Ising chain, with J₁, J₃, J₄ and h

An infinite chain has spins σ = ±1. The energy is the sum over i of w = J₁σᵢ₋₁σᵢ + J₃σᵢ₋₃σᵢ + J₄σᵢ₋₄σᵢ − hσᵢ. Bound the least energy per site, E₀, over all sequences, for (J₁, J₃, J₄, h) = (−7, 6, 8, 3), (2, 2, 2, 5) and (2, 1, 2, 1).

A sequence is a walk v → v′ on 16 states, the last four symbols, and w(x) is the cost of appending x. For any function u, u(v′) − u(v) telescopes, so E₀ ≥ min [w + u(v′) − u(v)] over all steps. Any cycle's mean cost is an upper bound, and the best u reaches the minimum mean cycle.

For (−7, 6, 8, 3), no step is cheaper than appending + to −−++, so E₀ ≥ −7 − 6 − 8 − 3 = −24.

v | w(+) | w(−)
++++ | 4 | −4
+++− | 18 | −18
++−+ | 4 | −4
++−− | 18 | −18
+−++ | −8 | 8
+−+− | 6 | −6
+−−+ | −8 | 8
+−−− | 6 | −6
−+++ | −12 | 12
−++− | 2 | −2
−+−+ | −12 | 12
−+−− | 2 | −2
−−++ | −24 | 24
−−+− | −10 | 10
−−−+ | −24 | 24
−−−− | −10 | 10

Write the state as abde. A linear program finds the best polynomial u of each degree.
Karp's algorithm finds the cycle (++++−−−−), which gives E₀ ≤ −29/2. Gaps are relative to the full range of the energy per site, from the minimum to the maximum mean cycle, 49/2.
Degree 1, 4 coefficients: u = (3b + 3d)/2 gives E₀ ≥ −21, a gap of 27%.
Degree 2, 10 coefficients: u = (6a + 6b + 6d + 6e − 13ad + 2ae + 13be)/4 gives E₀ ≥ −29/2. Then no excess Δ = w + u(v′) − u(v) + 29/2 is negative:

v | u | Δ(+) | Δ(−)
++++ | 13/2 | 37/2 | 0
+++− | −4 | 93/2 | 0
++−+ | 10 | 11/2 | 0
++−− | −1/2 | 67/2 | 0
+−++ | −3 | 37/2 | 26
+−+− | −1/2 | 41/2 | 0
+−−+ | 1/2 | 11/2 | 26
+−−− | 3 | 15/2 | 0
−+++ | 9 | 0 | 27/2
−++− | 1/2 | 26 | 23/2
−+−+ | −1/2 | 0 | 53/2
−+−− | −9 | 26 | 49/2
−−++ | −1/2 | 0 | 79/2
−−+− | 4 | 0 | 23/2
−−−+ | −10 | 0 | 105/2
−−−− | −11/2 | 0 | 49/2

Δ vanishes along −−−− → −−−+ → −−++ → −+++ → ++++ → +++− → ++−− → +−−− → −−−−, which repeats (++++−−−−), so E₀ = (J₁ − J₃ − 2J₄)/2 = −29/2. No other cycle ties. A cheapest fault, …(++++−−−−) ++++−−−++++−−−− (++++−−−−)…, pays 15/2 on +−−− → −−−+. Now vary J₃ alone. As E₀ is concave, certificates at the crossings and limits (not shown) prove the whole table.

a ground state | E₀ | range
(+) | J₃ − 2 | J₃ ≤ −19/3
(++++−−−−) | (−23 − J₃)/2 | −19/3 ≤ J₃ ≤ 11
(++++−−−) | (−64 − 5J₃)/7 | 11 ≤ J₃ ≤ 29/2
(+++−−−) | −5 − J₃ | J₃ ≥ 29/2

For (2, 2, 2, 5), no step is cheaper than appending + to −−+−, so E₀ ≥ −2 − 2 − 2 − 5 = −11.

v | w(+) | w(−)
++++ | 1 | −1
+++− | −3 | 3
++−+ | 1 | −1
++−− | −3 | 3
+−++ | −3 | 3
+−+− | −7 | 7
+−−+ | −3 | 3
+−−− | −7 | 7
−+++ | −3 | 3
−++− | −7 | 7
−+−+ | −3 | 3
−+−− | −7 | 7
−−++ | −7 | 7
−−+− | −11 | 11
−−−+ | −7 | 7
−−−− | −11 | 11

Karp's algorithm finds the cycle (++−+−), which gives E₀ ≤ −3. Gaps are relative to the full range, 14.
Degree 1, 4 coefficients: u = (b + d + 5e)/2 gives E₀ ≥ −6, a gap of 21%.
Degree 2, 10 coefficients: u = (3a + 5b + 5d + 7e − 2ab + ad − 2ae − 2bd − be − 2de)/2 gives E₀ ≥ −3. Then no excess Δ = w + u(v′) − u(v) + 3 is negative:

v | u | Δ(+) | Δ(−)
++++ | 6 | 4 | 0
+++− | 4 | 0 | 0
++−+ | 4 | 6 | 0
++−− | −2 | 2 | 0
+−++ | 6 | 0 | 0
+−+− | 2 | 0 | 4
+−−+ | 0 | 2 | 0
+−−− | −8 | 2 | 4
−+++ | 6 | 0 | 4
−++− | 0 | 0 | 8
−+−+ | 6 | 0 | 2
−+−− | −4 | 0 | 6
−−++ | 2 | 0 | 8
−−+− | −6 | 4 | 16
−−−+ | −2 | 0 | 6
−−−− | −14 | 4 | 14

Δ vanishes along +−+− → −+−+ → +−++ → −++− → ++−+ → +−+−, which repeats (++−+−), so E₀ = (J₃ − 3J₁ − 3J₄ − h)/5 = −3. Other cycles, such as (++++−+−), have no excess either. In all, 9 steps on 8 states lie on such cycles. The largest eigenvalue of their adjacency matrix is the root 1.1237 of x⁵ + x⁴ − x² − x − 1, whose logarithm, 0.117, is the residual entropy per site. Now vary J₄ alone.

a ground state | E₀ | range
(+−) | J₄ − 4 | J₄ ≤ 9/8
(++++−+−) | (−19 − J₄)/7 | 9/8 ≤ J₄ ≤ 2
(++−+−) | (−9 − 3J₄)/5 | 2 ≤ J₄ ≤ 9/2
(++++−−−−) | −J₄ | J₄ ≥ 9/2

For (2, 1, 2, 1), no step is cheaper than appending + to −−+−, so E₀ ≥ −2 − 1 − 2 − 1 = −6.

v | w(+) | w(−)
++++ | 4 | −4
+++− | 0 | 0
++−+ | 4 | −4
++−− | 0 | 0
+−++ | 2 | −2
+−+− | −2 | 2
+−−+ | 2 | −2
+−−− | −2 | 2
−+++ | 0 | 0
−++− | −4 | 4
−+−+ | 0 | 0
−+−− | −4 | 4
−−++ | −2 | 2
−−+− | −6 | 6
−−−+ | −2 | 2
−−−− | −6 | 6

Karp's algorithm finds the cycle (++−+−−+−), which gives E₀ ≤ −5/2. Gaps are relative to the full range, 17/2.
Degree 1, 4 coefficients: u = e/2 gives E₀ ≥ −5, a gap of 29%.
Degree 2, 10 coefficients: u = (2a + 2b + 2d + 2e − 5ab − 6bd − 7de)/4 gives E₀ ≥ −5/2. Then no excess Δ = w + u(v′) − u(v) + 5/2 is negative:

v | u | Δ(+) | Δ(−)
++++ | −5/2 | 13/2 | 1
+++− | 0 | 11/2 | 1
++−+ | 3 | 11/2 | 0
++−− | −3/2 | 11/2 | 1
+−++ | 2 | 3/2 | 0
+−+− | 9/2 | 1/2 | 0
+−−+ | 3/2 | 3/2 | 0
+−−− | −3 | 3/2 | 1
−+++ | −1 | 1 | 7/2
−++− | 3/2 | 0 | 7/2
−+−+ | 9/2 | 0 | 5/2
−+−− | 0 | 0 | 7/2
−−++ | −3/2 | 1 | 15/2
−−+− | 1 | 0 | 15/2
−−−+ | −2 | 1 | 15/2
−−−− | −13/2 | 1 | 17/2

Δ vanishes along −−+− → −+−+ → +−++ → −++− → ++−+ → +−+− → −+−− → +−−+ → −−+−, which repeats (++−+−−+−), so E₀ = (J₃ − J₁ − 2J₄)/2 = −5/2. No other cycle ties. A cheapest fault, …(++−+−−+−) ++−+−++−+−−+− (++−+−−+−)…, pays 1/2 on +−+− → −+−+. Now vary h ≥ 0 alone.

a ground state | E₀ | range
(++−+−−+−) | −5/2 | 0 ≤ h ≤ 3/2
(++−+−) | (−11 − h)/5 | 3/2 ≤ h ≤ 13/2
(++++−+−) | (−5 − 3h)/7 | 13/2 ≤ h ≤ 10
(+) | 5 − h | h ≥ 10